Casimir inequalities for a spin-(3/2, ½, ½) Heisenberg strip with three sites, one triangle and one pentagon per cell

Each cell n ∈ ℤ has spins aₙ, bₙ and cₙ of lengths 3/2, ½ and ½ (ħ = 1), and

H = Σₙ [aₙ·bₙ + aₙ·cₙ + 2 bₙ·cₙ + bₙ·aₙ₊₁ + cₙ·aₙ₊₂].

Bound the ground-state energy per cell, e, in exact rationals by adding angular momenta.

Bounds and percentage ranges are rounded outwards (lower ends down, upper ends up), but a fraction's decimal after ≈ is rounded to the nearest. The gap and percentages come from the printed bounds.

Averaged over n, let x = ⟨aₙ·bₙ⟩, y = ⟨aₙ·cₙ⟩, z = ⟨bₙ·cₙ⟩, u = ⟨bₙ·aₙ₊₁⟩ and v = ⟨cₙ·aₙ₊₂⟩, so that e = x + y + 2z + u + v. A block here is two groups of spins, with one coupling inside each and one between them. The pairs in a group of total length A add up to [A(A + 1) − Σs(s + 1)]/2, and groups of lengths A ≥ B have a scalar product in [−B(A + 1), AB]. A block's lowest level is a linear inequality on the means, and a linear program combines these.

Single bonds give x ≥ −5/4, y ≥ −5/4, z ≥ −3/4, u ≥ −5/4 and v ≥ −5/4, so e ≥ −5/4 − 5/4 − 3/2 − 5/4 − 5/4 = −13/2 = −6.5.

Blocks of three spins:
- With b₁ + c₁ of length 0 or 1, 2 a₁·(b₁ + c₁) + 5 b₁·c₁ is at least 0 − 15/4 = −15/4 or −5 + 5/4 = −15/4, so 2x + 2y + 5z ≥ −15/4 (the last optimum had −35/4).
- b₁·(a₁ + a₂) ≥ −½×(3 + 1), so x + u ≥ −2 (was −5/2).
- c₁·(a₁ + a₃) ≥ −½×(3 + 1), so y + v ≥ −2 (was −5/2).
Then e = (2/5)(2x + 2y + 5z) + (1/5)(x + u) + (1/5)(y + v) + (4/5)u + (4/5)v ≥ −3/2 − 2/5 − 2/5 − 1 − 1 = −43/10 = −4.3. An optimal point is x = −3/4, y = −3/4, z = −3/20, u = −5/4, v = −5/4. Such blocks of four, five or six gain nothing in x, y, z, u and v alone.

Bring in the uncoupled p = ⟨cₙ·bₙ₊₁⟩, q = ⟨bₙ·bₙ₊₁⟩, r = ⟨cₙ·bₙ₊₂⟩ and t = ⟨cₙ·cₙ₊₂⟩, which must cancel in the end:
- With c₁ + a₃ + b₃ of length ½, 3/2 or 5/2, (b₂ + c₃)·(c₁ + a₃ + b₃) + c₁·a₃ + c₁·b₃ + a₃·b₃ is at least −1 − 9/4 = −13/4, −5/2 − 3/4 = −13/4 or −7/2 + 7/4 = −7/4, so x + y + z + u + v + p + q + r + t ≥ −13/4.
- With b₁ + c₁ of length 0 or 1, −2 b₂·(b₁ + c₁) + b₁·c₁ is at least 0 − 3/4 = −3/4 or −1 + 1/4 = −3/4, so z − 2p − 2q ≥ −3/4.
- With b₃ + c₃ of length 0 or 1, −2 c₁·(b₃ + c₃) + b₃·c₃ is at least 0 − 3/4 = −3/4 or −1 + 1/4 = −3/4, so z − 2r − 2t ≥ −3/4.
Then e = (x + y + z + u + v + p + q + r + t) + (1/2)(z − 2p − 2q) + (1/2)(z − 2r − 2t) ≥ −13/4 − 3/8 − 3/8 = −4. An optimal point is x = −1/4, y = −1, z = −1/4, u = −5/4, v = −1, p = 1/4, q = 0, r = 1/8, t = 1/8.

All two-group blocks of up to six among nine consecutive spins (ordered a₁, b₁, c₁, a₂, …), with 24 unknowns, give e ≥ −3.7072 from 20 inequalities, a separate certificate that is not printed. The uncoupled p, q, r and t were picked with hindsight, by trying subsets of the means in this program's certificate.

From above, take products of blocks in which two groups at full length are coupled to their least total spin. The projection theorem gives the moments, and a bond between blocks has their product. Periods of 1, 2 and 3 cells were searched.
- Single spins, repeated every cell: point a₁ up and b₁, c₁ down. Then x = −3/4, y = −3/4, z = 1/4, u = −3/4 and v = −3/4, so e ≤ −5/2 = −2.5.
- Pairs, repeated every cell: couple a₁ with b₁ to total spin 1, pointing up, so that ⟨a₁·b₁⟩ = −5/4, ⟨aᶻ₁⟩ = 5/4 and ⟨bᶻ₁⟩ = −1/4; point c₁ down. Then x = −5/4, y = −5/8, z = 1/8, u = −5/16 and v = −5/8, so e ≤ −41/16 = −2.5625.
- Up to five spins, repeated every three cells: couple a₁ + a₂ (spin 3) with b₁ + c₂ (spin 1) to total spin 2, pointing up, so that, for example, ⟨a₁·b₁⟩ = −1, ⟨aᶻ₁⟩ = 4/3 and ⟨bᶻ₁⟩ = −1/3; couple c₁ + b₂ + b₃ + c₃ (spin 2) with a₃ to total spin ½, pointing down, so that, for example, ⟨c₁·a₃⟩ = −9/8, ⟨cᶻ₁⟩ = −1/4 and ⟨aᶻ₃⟩ = 1/2. Then x = (−1 − 1/3 − 9/8)/3 = −59/72, y = (−1/3 − 1 − 9/8)/3 = −59/72, z = (2×1/12 + 1/4)/3 = 5/36, u = (−1 − 9/8 − 1/3)/3 = −59/72 and v = (−9/8 − 4/9 − 1/3)/3 = −137/216, so e ≤ −76/27 ≈ −2.8148.

Numerically, locally translation-invariant density matrices on 9 spins certify e ≥ −3.519 (2 s for the best cluster tried), and a matrix-product state of bond dimension 32 certifies e ≤ −3.439 (1 s). The gap between the rational bounds −3.7072 (from all two-group blocks) and −76/27 is 0.892, about 26% of |e| ≈ 3.439. By the numerical bounds, the rational lower bound's own error is 21 to 31% of that gap.

The matrix-product state has x = −0.811, y = −0.841, z = 0.129, u = −1.022, v = −1.024, p = 0.200, q = 0.175, r = 0.176 and t = 0.182 (uncertified). Its excess over −4 is the sum of each inequality's slack times its multiplier:

inequality | slack | multiplier | product
x + y + z + u + v + p + q + r + t ≥ −13/4 | 0.414 | 1 | 0.414
z − 2p − 2q ≥ −3/4 | 0.129 | 1/2 | 0.065
z − 2r − 2t ≥ −3/4 | 0.163 | 1/2 | 0.082

These products, from the rounded means, add up to 0.561.

With coupling J on the x, y, u and v bonds, e = Jx + Jy + 2z + Ju + Jv. Keep to coupled pairs. Other blocks then matter too:
- b₁·(c₁ + a₂) ≥ −½×(2 + 1), so z + u ≥ −3/2.
- c₁·(b₁ + a₃) ≥ −½×(2 + 1), so z + v ≥ −3/2.

J | optimal x, y, z, u, v | e ≥
0 to 4/9 | −3/4, 3/4, −3/4, −3/4, −3/4 | −3/2 − (3/2)J
4/9 to 4/5 | −3/4, −1/2, −1/4, −5/4, −5/4 | −1/2 − (15/4)J
4/5 to 8 | −3/4, −3/4, −3/20, −5/4, −5/4 | −3/10 − 4J